A sum of squares for the transverse-field Ising model on an infinite sawtooth chain

Each site has a spin ½ with Pauli matrices X, Y, Z, and a string is a product of these. H is the sum of h over all shifts of the site numbers by multiples of 2. Enclose the ground-state energy per cell, e₀, for
  (a) h = −2Z₁Z₂ − 2Z₁Z₃ − 2Z₂Z₃ − 3X₁ − 3X₂
  (b) h = 2Z₁Z₂ − 2Z₁Z₃ − 2Z₂Z₃ − X₁ − 5X₂

Bounds are rounded outwards (lower ones down, upper ones up). Unless stated otherwise, percentages come from the rounded numbers as printed.

(a) Giving each term its own lowest eigenvalue, e₀ ≥ −12. The aim is to write the energy as a constant plus squares A†A, whose means cannot be negative. H is unchanged by shifts. Average the ground state over them, and write ≃ between operators that then have equal means. In A†A, two strings with real coefficients leave a cross term only if they commute, and a relative factor i reverses that. Take
  A₁ = 10 − 3Z₁Z₃ − 3Z₂Z₃ − 3X₁ − 8X₃ − 2iZ₃Y₄ − 4iY₃Z₅ + iY₄Z₅
    A₁†A₁ = 212 − 60Z₁Z₃ − 60Z₂Z₃ − 60X₁ − 160X₃ + 18Z₁Z₂ + 24Z₁X₃Z₅ + 18X₁Z₂Z₃ + 24Z₂X₃Z₅ + 48X₁X₃ + 24Y₃Y₄ − 68Z₃Z₅ ≃ 212 − 128Z₁Z₃ − 60Z₂Z₃ − 220X₁ + 18Z₁Z₂ + 24Z₁X₃Z₅ + 18X₁Z₂Z₃ + 24Z₂X₃Z₅ + 48X₁X₃ + 24Y₁Y₂
  A₂ = 10 − 5Z₁Z₂ − 2Z₂Z₃ − 6X₂ + iY₁Z₂ + iY₁Z₃
    A₂†A₂ = 167 − 100Z₁Z₂ − 38Z₂Z₃ − 120X₂ + 20Z₁Z₃ − 10X₁ − 10X₁Z₂Z₃ − 12Y₁Y₂
  A₃ = 4X₃ − 2X₅ + 3iZ₁Y₃ + iZ₂Y₃ − Z₁Z₅ − Z₂Z₅
    A₃†A₃ = 32 − 16X₃X₅ − 24Z₁Z₃ − 8Z₂Z₃ − 8Z₁X₃Z₅ − 8Z₂X₃Z₅ + 8Z₁Z₂ ≃ 32 − 16X₁X₃ − 24Z₁Z₃ − 8Z₂Z₃ − 8Z₁X₃Z₅ − 8Z₂X₃Z₅ + 8Z₁Z₂
Let W = A₁†A₁ + 2A₂†A₂ + 3A₃†A₃, and compare it with the energy term by term:
operator | coefficient in W | in 80h
Z₁Z₂ | 18 + 2·(−100) + 3·8 = −158 | −160
Z₁Z₃ | −128 + 2·20 + 3·(−24) = −160 | −160
Z₂Z₃ | −60 + 2·(−38) + 3·(−8) = −160 | −160
X₁ | −220 + 2·(−10) = −240 | −240
X₂ | 2·(−120) = −240 | −240
Z₁X₃Z₅ | 24 + 3·(−8) = 0 | 0
X₁Z₂Z₃ | 18 + 2·(−10) = −2 | 0
Z₂X₃Z₅ | 24 + 3·(−8) = 0 | 0
X₁X₃ | 48 + 3·(−16) = 0 | 0
Y₁Y₂ | 24 + 2·(−12) = 0 | 0
1 | 212 + 2·167 + 3·32 = 642 | 0
So 80h ≃ W − 642 − 2Z₁Z₂ + 2X₁Z₂Z₃. As ⟨W⟩ ≥ 0 and no string's mean exceeds 1 in size, e₀ ≥ (−642 − 2 − 2)/80 = −8.075.

For an upper bound, take these blocks side by side (unnormalized, with Z = 1 on ↑), repeated every two sites:
  |↑⟩ + 5|↓⟩ on site 1, with ⟨X₁⟩ = 5/13, ⟨Z₁⟩ = −12/13
  |↑⟩ + 3|↓⟩ on site 2, with ⟨X₂⟩ = 3/5, ⟨Z₂⟩ = −4/5
A term's mean is the product of its parts' means in the blocks. This gives ⟨h⟩ = −2·(−12/13)·(−4/5) − 2·(−12/13)·(−12/13) − 2·(−4/5)·(−12/13) − 3·(5/13) − 3·(3/5) = −6432/845 ≤ −7.6118.

Hence −8.075 ≤ e₀ ≤ −7.6118, a gap of 6.1% of the trial energy's depth below the spectrum's mean (at 0). A ring of 12 sites gives −7.677 (uncertified). Of the unrounded lower bound's slack in that ring, in shares rounded to add up, the squares in turn hold 29%, 17%, 44%, and the leftover terms 10%.

(b) Term by term, e₀ ≥ −12. Average as before. Take
  A₁ = 2 − Z₁Z₂ + 2Z₁Z₃ + 4Z₂Z₃ − 4X₂ + iZ₁Y₂ − 4iY₂Z₃
    A₁†A₁ = 58 + 20Z₁Z₂ − 8Z₁Z₃ − 20Z₂Z₃ − 50X₂
  A₂ = 4 − 2Z₁Z₃ − Z₃Z₅ − 4X₃ − 2iY₃Z₅ + Z₁Z₅
    A₂†A₂ = 42 − 18Z₁Z₃ − 28Z₃Z₅ − 28X₃ + 12Z₁Z₅ ≃ 42 − 46Z₁Z₃ − 28X₁ + 12Z₁Z₅
  A₃ = 3 − Z₁Z₃ − 2X₁ − 2Z₁Z₅
    A₃² = 18 − 6Z₁Z₃ − 12X₁ − 12Z₁Z₅ + 4Z₃Z₅ ≃ 18 − 2Z₁Z₃ − 12X₁ − 12Z₁Z₅
Let W = 4A₁†A₁ + A₂†A₂ + A₃²:
operator | in W | in 40h
Z₁Z₂ | 4·20 = 80 | 80
Z₁Z₃ | 4·(−8) − 46 − 2 = −80 | −80
Z₂Z₃ | 4·(−20) = −80 | −80
X₁ | −28 − 12 = −40 | −40
X₂ | 4·(−50) = −200 | −200
Z₁Z₅ | 12 − 12 = 0 | 0
1 | 4·58 + 42 + 18 = 292 | 0
So 40h ≃ W − 292. As ⟨W⟩ ≥ 0, e₀ ≥ −73/10 = −7.3.

For an upper bound, take these blocks side by side, repeated every two sites:
  |↑⟩ + 7|↓⟩ on site 1, with ⟨X₁⟩ = 7/25, ⟨Z₁⟩ = −24/25
  |↑⟩ + |↓⟩ on site 2, with ⟨X₂⟩ = 1, ⟨Z₂⟩ = 0
This gives ⟨h⟩ = −2·(−24/25)·(−24/25) − 7/25 − 5 = −7.1232.

Hence −7.3 ≤ e₀ ≤ −7.1232, a gap of 2.5% of the trial energy's depth below the spectrum's mean (at 0). A ring of 12 sites gives −7.175. The squares hold 19%, 45%, 36%.